Classical Heisenberg spins on the quartz net, with J₁, J₂ and J₄

The infinite quartz net has sites (1,0,0), (0,1,1), (1,1,2), repeated with periods (2,0,0), (0,2,0) and (0,0,3), with metric R² = 2x² + 2xy + 2y² + z². Each site has a classical unit vector S in three dimensions, and H = Σ J Sᵢ·Sⱼ, counting each pair once, with couplings labelled by symmetry class.

class | R² | example | pairs per site
1 | 3 | (1,0,0) to (0,1,1) | 2
2 | 6 | (1,0,0) to (1,1,2) | 2
4 | 8 | (1,0,0) to (1,2,0), ends share 1 class-1 neighbour | 2

Bound the ground-state energy per site, E₀, for (J₁, J₂, J₄) = (−12, 13, 4), (3, −1, 2), (20, −13, 21) and (3, 1, 1).

Decimal bounds are rounded outwards (lower ones down, upper ones up). Gaps come from the printed bounds.

The Luttinger–Tisza method relaxes |S| = 1 on every site to ⟨|S|²⟩ = 1 on average. The energy is then a quadratic form in Fourier modes, so E₀ ≥ min λ(k), where λ is the lowest eigenvalue of Λ = ½ Σ J e^(ik·r), summed over the separations r from one sublattice to another. Here k·r = ux + vy + wz, and the sublattices are those of (1,0,0), (0,1,1) and (1,1,2). The nonzero upper entries are
Λ₁₁ = J₄(cos(2u−2v) + cos 2v)
Λ₁₂ = (1/2)J₁(e^(i(u−v+w)) + e^(i(−u+v+w))) + (1/2)J₂(e^(i(u−v−2w)) + e^(i(−u+v−2w)))
Λ₁₃ = (1/2)J₁(e^(i(v−w)) + e^(i(−v−w))) + (1/2)J₂(e^(i(v+2w)) + e^(i(−v+2w)))
Λ₂₂ = J₄(cos 2u + cos(2u−2v))
Λ₂₃ = (1/2)J₁(e^(i(u+w)) + e^(i(−u+w))) + (1/2)J₂(e^(i(u−2w)) + e^(i(−u−2w)))
Λ₃₃ = J₄(cos 2u + cos 2v)

Symmetric points of the zone, with some exact eigenvalues, are:
k₁ = (0°, 0°, 0°): 2J₄ − J₁ − J₂ (×2), 2J₁ + 2J₂ + 2J₄
k₂ = (0°, 0°, 60°): J₁ − J₂ + 2J₄ (×2), 2J₂ + 2J₄ − 2J₁
k₃ = (90°, 0°, 0°): −2J₄, −J₁ − J₂, J₁ + J₂
k₄ = (−60°, 60°, 0°): −J₁ − J₂ − J₄, (J₁ + J₂ − 2J₄)/2 (×2)
k₅ = (90°, 0°, 60°): −2J₄, J₁ − J₂, J₂ − J₁
k₆ = (−60°, 60°, 60°): J₁ − J₂ − J₄, (J₂ − J₁ − 2J₄)/2 (×2)

For (−12, 13, 4), in terms of each class's mean C = ⟨Sᵢ·Sⱼ⟩, the energy per site is E = −24C₁ + 26C₂ + 8C₄ ≥ −58. A squared sum of the spins a, b, c, … of a cluster is never negative, and averaging it over the cluster's symmetry images constrains these means. Brackets give the classes of its pairs. Elaborate squares can do better than simple ones, but are listed only where they match the best bound from λ.
On the triangle a (1,0,0), b (−1,2,0), c (0,1,1) [ac, bc in class 1; ab in 4], L₁ = ⟨|a + b − c|²⟩ = 3 − 4C₁ + 2C₄ ≥ 0.
On the triangle a (1,0,0), b (1,2,0), c (1,1,2) [ac, bc in 2; ab in 4], L₂ = ⟨|a + b + c|²⟩ = 3 + 4C₂ + 2C₄ ≥ 0.
On (1,0,0), (0,1,1), (1,1,2) [ab, bc in 1; ac in 2], L₃ = ⟨|a − b + c|²⟩ = 3 − 4C₁ + 2C₂ ≥ 0. So E + 29 = (1/3)L₁ + (11/3)L₂ + (17/3)L₃ ≥ 0.
In floating point, λ = 7, −17, −8, −5, −25, −29 at the symmetric points. The least found is −29, at k₆.
Coplanar spins at azimuth k·r + φ on the site at r (one φ for each sublattice), with k = (−60°, 60°, 60°), φ = (0°, 120°, 60°), all at polar angle 90° (as whenever none is given), have C = (1/2, −1/2, −1/2) and E = −29. So E₀ = −29. Relative to the size of the upper bound, the gaps were 100% (bonds) and 0 (squares). The lower bound used only ⟨|S|²⟩ = 1, so it holds for every mode. The uniform mode has eigenvalue 10, so at magnetization M, E ≥ −29 + 39M², and a field h ≥ 78, which adds −hM, saturates the spins.

For (3, −1, 2), E = 6C₁ − 2C₂ + 4C₄ ≥ −12.
On the sites of L₁, L₄ = ⟨|a + b + c|²⟩ = 3 + 4C₁ + 2C₄ ≥ 0.
On the sites of L₂, L₅ = ⟨|a + b − c|²⟩ = 3 − 4C₂ + 2C₄ ≥ 0. So E + 6 = (3/2)L₄ + (1/2)L₅ ≥ 0.
Here λ = 2, −4, −4, −4, −4, −4 at the symmetric points. The least found is −5.3948, at k = (71.8°, 35.9°, 60°). A grid of N steps along each reciprocal period misses at most B(2π/N)²/8, where B sums bounds on Λ's second derivatives in those phases. With B = 122/9, the grids N = 8, 64, 8192 (refined only where needed, in interval arithmetic) have the least λ = −5.3826, −5.3932, −5.39476, and so prove E₀ ≥ −6.5, −5.410, −5.3948, in 1 s.
Coplanar spins with k = (72°, 36°, 60°), φ = (0°, 120°, −120°) have C = (−0.64235, 0.64235, −0.06366) and E ≤ −5.3934. So −5.3948 ≤ E₀ ≤ −5.3934. The gaps were 122% (bonds), 11% (squares) and 0.026% (Luttinger–Tisza).

For (20, −13, 21), E = 40C₁ − 26C₂ + 42C₄ ≥ −108. Better, E + 117/2 = 10L₄ + (13/2)L₅ + 9(1 + C₄) ≥ 0.
Here λ = 35, −24, −42, −28, −42, −75/2 at the symmetric points. The least found is −46.2313, at k = (69.2°, 0°, 60°). With B = 133, the grids N = 8, 64, 8192 have the least λ = −46.1901, −46.2246, −46.2313, and so prove E₀ ≥ −56.5, −46.39, −46.2314, in 1 s. The eigenvector there would need |S|² in about the ratio 0.40 : 1 : 0.40 on the sublattices.
Coplanar spins with k = (81.3°, 40.6°, 60°), φ = (0°, 120°, −120°) have C = (−0.556222, 0.556222, −0.217240) and E ≤ −45.8347. So −46.2314 ≤ E₀ ≤ −45.8347. The gaps were 136% (bonds), 28% (squares) and 0.87% (Luttinger–Tisza).

For (3, 1, 1), E = 6C₁ + 2C₂ + 2C₄ ≥ −10.
On the sites of L₃, L₆ = ⟨|a + b + c|²⟩ = 3 + 4C₁ + 2C₂ ≥ 0. So E + 5 = (1/6)L₂ + (5/6)L₄ + (2/3)L₆ ≥ 0.
Here λ = −2, −2, −4, −5, −2, −2 at the symmetric points. The least found is −5, at k₄.
Coplanar spins with k = (60°, −60°, 0°), φ = (0°, 0°, 180°) have C = (−1/2, −1/2, −1/2) and E = −5. So E₀ = −5. The gaps were 100% (bonds) and 0 (squares).